Choosing N-representability conditions beyond P, Q and G: one C≡N bond of Cr(CN)H₅²⁻

Cr(CN)H₅²⁻, octahedral at the metal. Its heavy atoms lie along z. Bond lengths in Å: C–N 1.17. We keep 6 electrons in 6 localized RHF/def2-SVP orbitals, and freeze the other 38. Filled in the mean field: 1 = σ(C–N), 2 = πy(C–N), 3 = πx(C–N). Empty: 4 = πx*(C–N), 5 = πy*(C–N), 6 = σ*(C–N).

H = Σ h_pq E_pq + ½ Σ (pq|rs)(E_pq E_rs − δ_qr E_ps), where E_pq = a_p†a_q + b_p†b_q, and a and b annihilate up and down electrons. Our bounds are for this finite model, defined by these rounded integrals, with h_pq = h_qp, (pq|rs) = (qp|rs) = (rs|pq) and all others zero. All energies are in millihartree.
h11 = −3858, h22 = −2684, h33 = −2663, h44 = −2252, h55 = −2227, h66 = −2039, h16 = 222, h25 = 205, h34 = 213
(11|11) = 857, (11|22) = 599, (11|33) = 593, (11|44) = 572, (11|55) = 568, (11|66) = 753, (22|22) = 531, (22|33) = 482, (22|44) = 478, (22|55) = 509, (22|66) = 563, (33|33) = 520, (33|44) = 512, (33|55) = 472, (33|66) = 559, (44|44) = 547, (44|55) = 502, (44|66) = 573, (55|55) = 544, (55|66) = 570, (66|66) = 724
(12|12) = 86, (13|13) = 84, (14|14) = 29, (15|15) = 28, (16|16) = 148, (23|23) = 22, (24|24) = 14, (25|25) = 141, (26|26) = 34, (34|34) = 144, (35|35) = 14, (36|36) = 33, (45|45) = 22, (46|46) = 47, (56|56) = 47
(11|16) = −58, (11|25) = −39, (11|34) = −41, (22|16) = −47, (22|25) = −55, (22|34) = −48, (33|16) = −40, (33|25) = −40, (33|34) = −47, (44|16) = −11, (44|25) = −8, (44|34) = −5, (55|16) = −4, (55|25) = 3, (66|16) = −41, (66|25) = −23, (66|34) = −24
(12|15) = −5, (12|26) = −6, (12|56) = 56, (13|14) = −7, (13|36) = −4, (13|46) = 56, (14|36) = 30, (15|26) = 30, (15|56) = 2, (16|25) = 109, (16|34) = 110, (23|24) = −4, (23|35) = −3, (23|45) = 18, (24|35) = 14, (24|45) = 1, (25|34) = 115, (26|56) = 1, (35|45) = 2, (36|46) = 1

How cheaply can we bound the energy E of the lowest singlet to within 0.15? The variational 2-RDM (two-electron reduced density matrix) lower bound, or bootstrap, is a semidefinite program. Its unknowns are the one- and two-body moments (expectation values), and it minimizes ⟨H⟩ under conditions that the true state meets. The moments that it finds, the minimizer, need not be those of any state. They can be taken real, and averaged over spin rotations and the changes of orbitals' signs that leave H unchanged. We start with the sum rules ⟨N⟩ = 6, ⟨E_pq N⟩ = 6⟨E_pq⟩ and ⟨S²⟩ = 0, and with ⟨O†O⟩ ≥ 0 for every O that removes two electrons (the P condition), adds two (Q) or moves one (G). At each step we try further conditions, going on to larger ones, up to a limit, if none gains much. We shortlist them by their results, and from that list keep the cheapest that meets the target, or else the cheapest that gains at least two thirds as much as the best.

For orbital 1, say, α1 = a1†a1, β1 = b1†b1, α1′ = 1 − α1, n1 = E11, m1 = 2 − n1, S1 is its spin, and z1 and d1 project on zero and double occupation. A configuration lists the number of electrons in each orbital. The upper bound comes from a trial state, here the lowest singlet eigenvector, at −10286.701. Its main configurations, with their weights rounded down, are 222000 94.0%, 211110 1.8%, 220200 1.4%, 202020 1.3%, 121101 0.40%, 112011 0.39%. Numbers are computed in floating point unless they are called proved. Proved bounds are rounded outwards. Unproved energies and gains can be off by 1 in their last digit, as we round them so that they add up. Working uses the printed numbers, an expectation value given without working uses the unrounded moments, and a 0 may be a small number rounded.

Step 1. P, Q and G give −10290.373, which leaves a gap of 3.672. We show a few of the moments, rounded, in units of 10⁻⁴. We mostly pick ones that differ a lot from the trial state's, or that a test below depends on.
moment | meaning | trial state | minimizer
n5 | electrons in πy*(C–N) | 537 | 594
m1n6 | holes in σ(C–N) times electrons in σ*(C–N) | 151 | 182
m3n4 | holes in πx(C–N) times electrons in πx*(C–N) | 854 | 949
S2·S3 | spin correlation of πy(C–N) and πx(C–N) | −63 | −91
S4·S5 | spin correlation of πx*(C–N) and πy*(C–N) | −63 | −91
E61² | a pair from σ(C–N) to σ*(C–N) | −791 | −875
E52E43 | electrons from πy(C–N) to πy*(C–N) and from πx(C–N) to πx*(C–N) | −2602 | −2857
Against the trial state, the minimizer changes the terms of H that move no electrons by +6.46. Among the others, it saves most on moving two electrons from πy(C–N) and πx(C–N) to πx*(C–N) and πy*(C–N) (−5.98).

Erdahl's T1 condition is ⟨O†O + OO†⟩ ≥ 0 for any sum O of products of three annihilators. The three-body terms cancel. T2 is like T1, but for products of a creator followed by two annihilators. The negative eigenvalues of the whole T1 matrix, over spin orbitals, add up to −248 in those units, with most weight on products of the orbitals 156 (8%), 126 (8%), 136 (8%) and 146 (8%). Those of T2 add up to −1124, led by 2†16 (4%), 4†16 (4%), 3†16 (4%) and 5†16 (4%).

To find the numbered tests, we scan thousands of simple inequalities at the minimizer, and pick a few that it breaks, favouring short ones with a large estimated gain.

(1) This tests the amplitude for moving two electrons from πx(C–N) and πx*(C–N) to σ(C–N) and σ*(C–N) with the T2 operators u = b5†a1a6, v = b5†a3a4 and w = b6†a2a6, writing (u,v) for ⟨u†v + vu†⟩.
(u,u) = ⟨α1β5′α6 + α1′β5α6′⟩ = ⟨½ n6 + ¼ m1n5 − ¼ m1n6 − ¼ n5n6 + ⅓ S1·S5 + ⅓ S1·S6 + ⅓ S5·S6⟩ = ½(132) + ¼(66) − ¼(182) − ¼(66) + ⅓(14) + ⅓(−38) + ⅓(−25) ≈ 4.2
(v,v) = ⟨α3α4β5′ + α3′α4′β5⟩ = ⟨½ n4 − ¼ m3n4 + ¼ m3n5 − ¼ n4n5 + ⅓ S3·S4 + ⅓ S3·S5 + ⅓ S4·S5⟩ = ½(606) − ¼(949) + ¼(262) − ¼(262) + ⅓(−150) + ⅓(55) + ⅓(−91) = 3.75
(w,w) = ⟨α2α6β6′ + α2′α6′β6⟩ = ⟨½ n6 − d6 + ⅔ S2·S6⟩ = ½(132) − 25 + ⅔(13) ≈ 50
(u,v) = ⟨a1†a6†a4a3⟩ = ⟨⅙ E13E64 − ⅙ E63E14⟩ = ⅙(−43) − ⅙(3) ≈ −7.7
(u,w) = ⟨−a1†b6†b5a2⟩ = ⟨−⅓ E12E65 − ⅙ E62E15⟩ = −⅓(−43) − ⅙(4) ≈ 13.7
(v,w) = 0
For O = 7u + 6v − 2w, (O,O) = 49(4.2) + 36(3.75) + 4(50) + 84(−7.7) − 28(13.7) − 24(0) ≈ −490, which is impossible. The trial state gives 295. Mixing in 490/785 ≈ 62% of the trial state would repair it, so alone it can close at most that much of the gap.

Braces limit O to some orbitals. Three sets in braces give the orbitals for each of O's three factors. Doublet or quartet limits O to that spin. We can ask that a few orbitals have a positive reduced density matrix, with only the electron numbers and spins that the other orbitals can complete. Its higher moments are new unknowns, shared with any other condition on those orbitals. The stability condition is ⟨[O†, [H, O]]⟩ ≥ 0 for every combination O of the E_pq, which keeps N and S and so can't lower the energy.
A condition's cost is its number of Lagrange multipliers: one for an equation or inequality, and r(r + 1)/2 for each spin block with r rows, which makes 2034 for P, Q and G. Its least eigenvalue is that of its matrix at the current minimizer, in the moments' units, with a row for each distinct product of operators. Its gain is the rise in the bound when we add it and solve again. A density matrix has a row for each allowed state. Higher moments are chosen to make the least eigenvalue as large as possible, even where kept conditions share them.
To search for good orbitals for a type of condition, we estimate the gains of many choices, solve with up to three of the most promising, and list the best. Other candidates may just take the orbitals of a numbered test. In all we solve with 13 conditions, and list 7.
condition | cost | least eigenvalue | gain
(1) alone | 1 | – | 0.053
T2 on {2,5}†{1,6}{1,6} | 39 | −3.4 | 0.048
T1 on {1,2,3,6} | 220 | −6.4 | 0.196
T1 on {2,6}{4,6}{1,3,5} | 276 | −6.6 | 0.500
quartet T2 on {1,2,5,6} | 300 | −1.2 | 0.004
density matrices of {1,2,6}, {1,3,6} and {1,4,6} | 315 | −0.50 | 0.166
stability condition | 666 | – | 0.000
Nothing comes from the stability condition, since P, Q and G are the same in any orbitals, so that no rotation of the minimizer can lower its energy. We keep T1 on {2,6}{4,6}{1,3,5}, and the gap falls to 3.172.

Step 2.
moment | meaning | trial state | minimizer
m3 | holes in πx(C–N) | 550 | 602
n4 | electrons in πx*(C–N) | 549 | 600
m2n5 | holes in πy(C–N) times electrons in πy*(C–N) | 827 | 915
m3n4 | holes in πx(C–N) times electrons in πx*(C–N) | 854 | 952
E52E43 | electrons from πy(C–N) to πy*(C–N) and from πx(C–N) to πx*(C–N) | −2602 | −2873

The negative eigenvalues of T1 add up to −216, led by 225 (9%), 344 (8%), 136 (8%) and 116 (6%). Those of T2 add up to −1176, led by 2†34 (4%), 3†25 (3%), 4†25 (3%) and 3†34 (3%).

(2) This tests the amplitude for moving two electrons from πx(C–N) and πx*(C–N) to πy(C–N) and πy*(C–N) with the T2 operators u = b1†a2a5, v = b1†a3a4 and w = b1†a1a6.
(u,u) = ⟨β1′α2α5 + β1α2′α5′⟩ = ⟨½ m2 − ¼ m1m2 + ¼ m1n5 − ¼ m2n5 + ⅓ S1·S2 + ⅓ S1·S5 + ⅓ S2·S5⟩ = ½(588) − ¼(69) + ¼(63) − ¼(915) + ⅓(−24) + ⅓(10) + ⅓(−157) = 6.75
(v,v) = ⟨β1′α3α4 + β1α3′α4′⟩ = ⟨½ m3 − ¼ m1m3 + ¼ m1n4 − ¼ m3n4 + ⅓ S1·S3 + ⅓ S1·S4 + ⅓ S3·S4⟩ = ½(602) − ¼(69) + ¼(63) − ¼(952) + ⅓(−23) + ⅓(10) + ⅓(−153) ≈ 6.2
(w,w) = ⟨α1β1′α6 + α1′β1α6′⟩ = ⟨½ m1 − z1 + ⅔ S1·S6⟩ = ½(128) − 22 + ⅔(−36) = 18
(u,v) = ⟨a2†a5†a4a3⟩ = ⟨⅙ E23E54 − ⅙ E53E24⟩ = ⅙(−78) − ⅙(−28) ≈ −8.3
(u,w) = ⟨a1†a6†a5a2⟩ = ⟨⅙ E12E65 − ⅙ E62E15⟩ = ⅙(−27) − ⅙(−5) ≈ −3.7
(v,w) = ⟨a1†a6†a4a3⟩ = ⟨⅙ E13E64 − ⅙ E63E14⟩ = ⅙(−23) − ⅙(−5) = −3
For O = 2u + 2v + w, (O,O) = 4(6.75) + 4(6.2) + 18 + 8(−8.3) + 4(−3.7) + 4(−3) = −23.4, which is impossible. The trial state gives 14.

We solve with 26 conditions, and list 12. From a long list like this one we also drop some at random, but never the best of all.
condition | cost | least eigenvalue | gain
(2) with any coefficients | 6 | −3.0 | 0.040
quartet T1 on {1,2,3,4,5} | 55 | 0.10 | 0.000
quartet T1 | 210 | −0.02 | 0.000
T2 on {1}†{1,2,3}{4,5,6} | 216 | −3.0 | 0.040
T1 on {1,2,3,6} | 220 | −5.6 | 0.023
T1 on {1,2,5,6} | 220 | −7.5 | 0.119
quartet T2 on {1,2,3,4} | 300 | −3.9 | 0.041
density matrices of {1,2,6}, {2,4,5} and {3,4,5} | 315 | −0.51 | 0.070
density matrix of {1,2,5,6} | 860 | −0.35 | 0.522
T1 on {1,2,3,5,6} | 875 | −9.2 | 0.281
quartet T2 on {1,2,3,4,5,6}†{2,4,5,6}{3,4,5,6} | 1830 | −14 | 0.271
all of T1 | 2695 | −18 | 0.694
The last addition has cut the gain of T1 on {1,2,3,6} from 0.196 to 0.023. We keep the density matrix of {1,2,5,6}, and the gap falls to 2.650.

Step 3.
moment | meaning | trial state | minimizer
m2 | holes in πy(C–N) | 539 | 584
m3 | holes in πx(C–N) | 550 | 596
m2m3 | holes in πy(C–N) times holes in πx(C–N) | 236 | 259
m3n4 | holes in πx(C–N) times electrons in πx*(C–N) | 854 | 938
E52E43 | electrons from πy(C–N) to πy*(C–N) and from πx(C–N) to πx*(C–N) | −2602 | −2807

The negative eigenvalues of T1 add up to −105, led by 344 (11%), 235 (8%), 334 (7%) and 345 (7%). Those of T2 add up to −660, led by 4†34 (5%), 3†34 (4%), 5†25 (4%) and 5†34 (4%).

(3) This tests the amplitude for moving two electrons from πx(C–N) and πx*(C–N) to πy(C–N) and πy*(C–N) with the T2 operators u = b2†a3a4, v = b2†a1a6 and w = b2†a2a5.
(u,u) = ⟨β2′α3α4 + β2α3′α4′⟩ = ⟨½ m3 − ¼ m2m3 + ¼ m2n4 − ¼ m3n4 + ⅓ S2·S3 + ⅓ S2·S4 + ⅓ S3·S4⟩ = 5
(v,v) = ⟨α1β2′α6 + α1′β2α6′⟩ = ⟨½ m1 − ¼ m1m2 − ¼ m1n6 + ¼ m2n6 + ⅓ S1·S2 + ⅓ S1·S6 + ⅓ S2·S6⟩ = 7
(w,w) = ⟨α2β2′α5 + α2′β2α5′⟩ = ⟨½ m2 − z2 + ⅔ S2·S5⟩ = 24
(u,v) = ⟨a1†a6†a4a3⟩ = ⟨⅙ E13E64 − ⅙ E63E14⟩ = −4
(u,w) = ⟨a2†a5†a4a3⟩ = ⟨⅙ E23E54 − ⅙ E53E24⟩ = −8
(v,w) = ⟨a1†a6†a5a2⟩ = ⟨⅙ E12E65 − ⅙ E62E15⟩ = −5
For O = 4u + 3v + 2w, (O,O) = 16(5) + 9(7) + 4(24) + 24(−4) + 16(−8) + 12(−5) = −45, which is impossible. The trial state gives 22.9. So alone it can close at most 45/67.9 ≈ 66% of the gap.

T2′ extends T2 by letting each of its two squares add its own single annihilators, on any of the same orbitals, to O.
We solve with 8 conditions, and list 6.
condition | cost | least eigenvalue | gain
(3) alone | 1 | – | 0.044
density matrices of {2,3,4}, {2,3,5} and {3,4,5} | 315 | −0.31 | 0.035
quartet T2 on {1,2,3,4,5} | 1275 | −7.5 | 0.202
density matrices of {1,2,3,4} and {1,3,4,6} | 1720 | −0.16 | 0.681
T2′ on {2,3,4,5}†{3,4}{2,3,4,5} | 1806 | −8.2 | 0.081
all of T1 | 2695 | −9.6 | 0.353
We keep the density matrices of {1,2,3,4} and {1,3,4,6}, and the gap falls to 1.969.

Step 4.
moment | meaning | trial state | minimizer
m2 | holes in πy(C–N) | 539 | 572
m3 | holes in πx(C–N) | 550 | 582
n5 | electrons in πy*(C–N) | 537 | 570
E52² | a pair from πy(C–N) to πy*(C–N) | −2347 | −2458
E52E43 | electrons from πy(C–N) to πy*(C–N) and from πx(C–N) to πx*(C–N) | −2602 | −2755
Against the trial state, the minimizer changes the terms of H that move no electrons by +3.86. Among the others, it saves most on moving two electrons from πy(C–N) and πx(C–N) to πx*(C–N) and πy*(C–N) (−3.21), then a pair from πy(C–N) to πy*(C–N) (−1.57), then a pair from πx(C–N) to πx*(C–N) (−1.38).

The negative eigenvalues of T1 add up to −61, led by 234 (11%), 235 (10%), 345 (10%) and 245 (9%). Those of T2 add up to −390, led by 5†25 (6%), 4†35 (5%), 3†24 (5%) and 4†34 (5%).

We solve with 12 conditions, and list 7.
condition | cost | least eigenvalue | gain
quartet T1 | 210 | 0 | 0.000
T1 on {2,3,4,5,6} | 875 | −6.8 | 0.069
all of T1 | 2695 | −7.7 | 0.089
T2′ on {1,2,3,5}†{2,4,5,6}{2,4,5,6} | 3226 | −17 | 0.672
T2 on {1,2,3,4,5}†{3,4,5}{1,2,3,4} | 6085 | −8.2 | 0.106
T2′ on {2,3,4,5,6} | 10455 | −15 | 0.127
T2 on {1,2,3,4,5,6}†{2,5,6}{1,2,3,4,5,6} | 15831 | −11 | 0.742
We keep T2′ on {1,2,3,5}†{2,4,5,6}{2,4,5,6}, and the gap falls to 1.297.

Step 5. The unit is now 10⁻⁵.
moment | meaning | trial state | minimizer
m3 | holes in πx(C–N) | 5505 | 5811
n4 | electrons in πx*(C–N) | 5495 | 5809
m3n4 | holes in πx(C–N) times electrons in πx*(C–N) | 8540 | 9193
E52E43 | electrons from πy(C–N) to πy*(C–N) and from πx(C–N) to πx*(C–N) | −26024 | −26731
E53E24 | electrons from πx(C–N) to πy*(C–N) and from πx*(C–N) to πy(C–N) | −135 | −283

The negative eigenvalues of T1 add up to −949, led by 234 (16%), 345 (15%), 255 (8%) and 235 (7%). Those of T2 add up to −5447, led by 5†34 (5%), 5†25 (5%), 3†24 (5%) and 2†34 (5%).

(4) This tests the amplitude for moving two electrons from πx(C–N) and πx*(C–N) to πy(C–N) and πy*(C–N) with the T2 operators u = b5†a3a4, v = b5†a1a6, w = b1†a1a2 and x = b3†a2a3.
(u,u) = ⟨α3α4β5′ + α3′α4′β5⟩ = ⟨½ n4 − ¼ m3n4 + ¼ m3n5 − ¼ n4n5 + ⅓ S3·S4 + ⅓ S3·S5 + ⅓ S4·S5⟩ = 83
(v,v) = ⟨α1β5′α6 + α1′β5α6′⟩ = ⟨½ n6 + ¼ m1n5 − ¼ m1n6 − ¼ n5n6 + ⅓ S1·S5 + ⅓ S1·S6 + ⅓ S5·S6⟩ = 80
(w,w) = ⟨α1β1′α2 + α1′β1α2′⟩ = ⟨½ m1 − z1 + ⅔ S1·S2⟩ = 292
(x,x) = ⟨α2α3β3′ + α2′α3′β3⟩ = ⟨½ m3 − z3 + ⅔ S2·S3⟩ = 714
(u,v) = ⟨a1†a6†a4a3⟩ = ⟨⅙ E13E64 − ⅙ E63E14⟩ = −44
(u,w) = 0
(u,x) = ⟨a2†b5†b3a4⟩ = ⟨⅙ E23E54 + ⅓ E53E24⟩ = −215
(v,w) = ⟨−a6†b1†b5a2⟩ = ⟨−⅙ E12E65 − ⅓ E62E15⟩ = 51
(v,x) = 0
(w,x) = ⟨a1†b3†b1a3⟩ = ⟨−⅔ S1·S3⟩ = 154
For O = 3u + 2v − w + x, (O,O) = 9(83) + 4(80) + 292 + 714 + 12(−44) − 6(0) + 6(−215) − 4(51) + 4(0) − 2(154) = −257, which is impossible. The trial state gives 296.

condition | cost | least eigenvalue | gain
(4) with any coefficients | 10 | −18 | 0.020
quartet T1 | 210 | 5.7 | 0.000
density matrices of {1,3,5}, {1,4,5}, {2,3,5} and {2,3,6} | 420 | 0.36 | 0.002
T2 on {1,3,5}†{1,3}{2,4,6} | 837 | −18 | 0.020
all of T1 | 2695 | −143 | 0.107
quartet T2 | 4095 | −133 | 0.095
T2 on {1,2,3,4,5,6}†{2,5,6}{1,2,3,4,5,6} | 15831 | −193 | 0.293
all of T2 | 27531 | −251 | 0.699
We keep all of T2, and the gap falls to 0.598.

We stop here, as the conditions have grown too costly.

These five additions cost 33613, and fall short of the target. Leaving out each addition in turn would lose 0.000, 0.004, 0.003, 0.000 and 0.699. For comparison, P, Q and G would leave 2.478 with all of T1 at a cost of 2695, or 0.604 with all of T2′ at a cost of 30201.

For the conditions that we kept, the Lagrange multipliers write H as a constant plus terms with nonnegative expectation values (a sum-of-squares certificate, too long to print). Rounding them and the trial state, checking in exact arithmetic and rounding the result outwards proves −10287.299 ≤ E ≤ −10286.701.
Evaluating the certificate in the trial state shows where the remaining gap is, rounded so as to add up: 0.171 in G, 0.005 in the density matrix of {1,2,5,6}, 0.004 in the density matrices of {1,2,3,4} and {1,3,4,6} and 0.418 in all of T2. The other conditions have under 0.001 each.